A Delsarte–Yudin test of an eigenspace embedding of the point graph of a generalized quadrangle of order (6, 4) as a ground state of 1/(r² + 1) on S⁸³

N = 175 classical particles lie on the unit sphere in ℝ⁸⁴, and r is the chord between two. The energy E sums 1/(r² + 1) over all 15225 pairs, and E₀ is its minimum. The candidate is the vertices of the point graph of a generalized quadrangle of order (6, 4), which is distance-regular with intersection array {30, 24; 1, 5}, projected on the eigenspace 5 of its adjacency matrix and normalized.

Bounds are rounded outwards (lower ones down, upper ones up). Unlike other decimals, differences from a bound (also as percentages) use its printed value.

A vertex has 30, 144 others at graph distances 1, 2. The eigenvalue equation for the inner products t_i at distance i reads 30t₁ = 5, 1 + 5t₁ + 24t₂ = 5t₁, so they are 1/6, −1/24. Their squares sum to 25/12 over all vertices, which confirms the dimension 175/(25/12) = 84.

With t = x·y = 1 − r²/2, a pair has f(t) = 1/(3 − 2t). The zonal polynomials of S⁸³ are P₁ = t, P₂ = (84t² − 1)/83, P₃ = (86t³ − 3t)/83, P₄ = (7568t⁴ − 516t² + 3)/7055, … Decimals are calculated from unrounded values, and then rounded.
t | partners n | f | P₂ | P₃ | P₄
−1/24 | 144 | 12/37 | −41/3984 | 821/573696 | 8821/29258496
1/6 | 30 | 3/8 | 4/249 | −11/8964 | −89/114291
So E/N = ½ Σ n f = 8577/296. The candidate's structure factors S_k = 1 + Σ n P_k are S₁ = 0, S₂ = 0, S₃ = 13975/11952, S₄ = 36575/35856, so it's a 2-design. Any configuration's S_k are sums of squares, and for h = Σ c_k P_k,
2E/N = 175c₀ − h(1) + Σ n (f − h) + Σ_(k≥1) c_k S_k.
A bound needs h ≤ f and c₁, c₂, … ≥ 0.

Interpolating f at its own −1/24, −1/24, 1/6, 1/6 gives Newton coefficients 12/37, 288/1369, 216/1369, 162/1369, and h = 205515/613312 + 0.2262107 P₁ + (11205/76664) P₂ + (6723/58867) P₃. It proves E₀/N ≥ 28.9095, and misses the candidate by (c₃S₃)/2 ≈ 0.067.

In an ideal 3-design, the 174 partners would have Σt = −1, Σt² = 13/12, Σt³ = −1. Gauss quadrature puts them at the roots of 1080t² + 996t − 1, that is at −0.9232, 0.001, with weights 1.27, 172.73. Let h touch f nearby. The divided differences of f at −6/7, −6/7, 0, 0 are
order 0: 7/33, 7/33, 1/3, 1/3
order 1: 98/1089, 14/99, 2/9
order 2: 196/3267, 28/297
order 3: 392/9801
Newton's products expand as
t + 6/7 = 6/7 + P₁
(t + 6/7)² = 439/588 + (12/7) P₁ + (83/84) P₂
(t + 6/7)²t = 1/49 + (3243/4214) P₁ + (83/49) P₂ + (83/86) P₃
So h = 1094/3267 + (31414/140481) P₁ + (415/3267) P₂ + (16268/421443) P₃. The slack f − h = (392/9801)(t + 6/7)²t²/(3/2 − t) is nonnegative on [−1, 1). Hence E₀/N ≥ (175c₀ − h(1))/2 = (175 × 1094/3267 − 7097/9801)/2, and
28.9385 ≤ E₀/N ≤ 28.9764.

These bounds differ by 0.0379, which is 21% of the 0.180 saved over random positions. Of the slack, 5.7% comes from t = −1/24, 34.6% from t = 1/6 and 59.7% from S₃.

Lower degrees give 28.889 (degree 1, contacts at −0.006) and 28.937 (degree 2, contacts at −1, 0.0005).